Jaynes–Cummings–Hubbard model on the four-dimensional hypercubic lattice at filling 1

Each site of the infinite four-dimensional hypercubic lattice holds any number of photons a, and one two-level atom with lowering operator σ, so that n = a†a + σ†σ counts excitations. A site has 8 neighbours.
H = −Σ_⟨ij⟩ K_ij + Σ u_i, with K_ij = a_i†a_j + h.c. and u = −100σ†σ − 100(a†σ + σ†a).
Bound e, the lowest energy per site at mean density ⟨n⟩ = 1.

Bounds and percentage ranges are rounded outwards (lower ends down, upper ends up). Gaps and other percentages come from the printed numbers.

Anderson's bound writes H as a sum of overlapping cluster Hamiltonians h, each at least its lowest level. A chemical potential handles the density: replacing u by v = u + 50n shifts e by 50. Each h conserves N = Σ n, so small N can be diagonalized (levels at or near the minimum are rounded down, to certified floors). For the tail of large N, h is bounded by a sum of one-site floors, since ±K_ij ≤ n_i + n_j, and a tangent to the lower polariton, −50 − √(2500 + 10000n), gives u ≥ −10816/79 − (2500/79)n.
A bond has h = −K₁₂ + (1/8)(v₁ + v₂). On |σ, σ⟩, |a, σ⟩, |a, a⟩, |aσ, 0⟩, |a², 0⟩ (symmetrized) it is [−25/2, −(25/2)√2, 0, 0, 0; −(25/2)√2, 0, −(25/2)√2, −1, 0; 0, −(25/2)√2, 25/2, 0, −2; 0, −1, 0, 0, −(25/2)√2; 0, 0, −2, −(25/2)√2, 25/2]. For N = 0…5 the lowest levels are 0, −14.259, −27.9962, −27.78, −27.006, −25.769. For whole n the floor is (409/316)n − 1352/79 ≥ 1.2n − 1352/79 on each end, so h ≥ 1.2N − 2704/79, which is at least −27.0279 from N = 6 on. So e ≥ −50 + 4 × (−27.9962) ≥ −161.985.

Trial states bound e from above. The best Gutzwiller product of one-site states that was found has P(n = 1) > 0.999 with |⟨a⟩| < 0.01 and |⟨σ⟩| < 0.01. From its unrounded amplitudes, on-site energy −161.803 and hopping −0.000003 give e ≤ −161.803. Products of clusters of 2 sites, holding 1/8 of the bonds, give −161.806. Those of 4 sites, holding 1/4 of the bonds, give −161.809. A pair gas starts from n = 1 everywhere, each site in its lowest state, with energy −161.8034. Exciting a bond to the normalized first-order correction to its two sites costs Δ = 123.9, with matrix element τ = 0.8378. Let ψ be the square root of a distribution that excites disjoint bonds with weight y² each, y = 0.0068. As ψ ≥ 0 and no off-diagonal element of H is positive, other hops can be dropped, and a bond that is excited with probability w adds at most w(Δ − 2τ/y). The monomer–dimer recursion gives w ≥ 0.00004620. With 4 bonds per site that adds at most −0.0226, so e ≤ −161.826.

In the table, a cluster's bonds first have equal weights within a class, each with its share of its ends. Then each u, n and bond gets its own weight. The chemical potential is optimized for every entry. Sectors up to the listed N are certified one by one, on symmetric states, which hold the lowest level by Perron–Frobenius. Gaps from the reweighted bounds to −161.826 are relative to T = 0.0455, the size of the retained hopping energy in the pair gas.
clusters | sites | N ≤ | states in the largest sector | e ≥ (equal) | e ≥ (reweighted) | gap | seconds
bonds | 2 | 18 | 37 | −161.985 | −161.985 | 349% | 0.06
pairs of adjacent bonds | 3 | 10 | 211 | −161.935 | −161.903 | 169% | 0.4
4-rings | 4 | 12 | 666 | −161.895 | −161.895 | 152% | 0.3

At the optimum the 4-site cluster has N = 4. Thus −161.895 ≤ e ≤ −161.826, and the Gutzwiller bound is too high by 50% to 203% of T.

With the hopping scaled by s, using reweighted 4-rings (the Gutzwiller bound stays at −161.803):
s | e ≥
1/4 | −161.810
1/2 | −161.827
3/4 | −161.855
5/4 | −161.947
3/2 | −162.010
2 | −162.175
As e is concave in s, the true hopping energy at s = 1 is at least (−162.175 + 161.826)/1 = −0.349 and at most (−161.826 + 161.81)/0.75 < −0.021.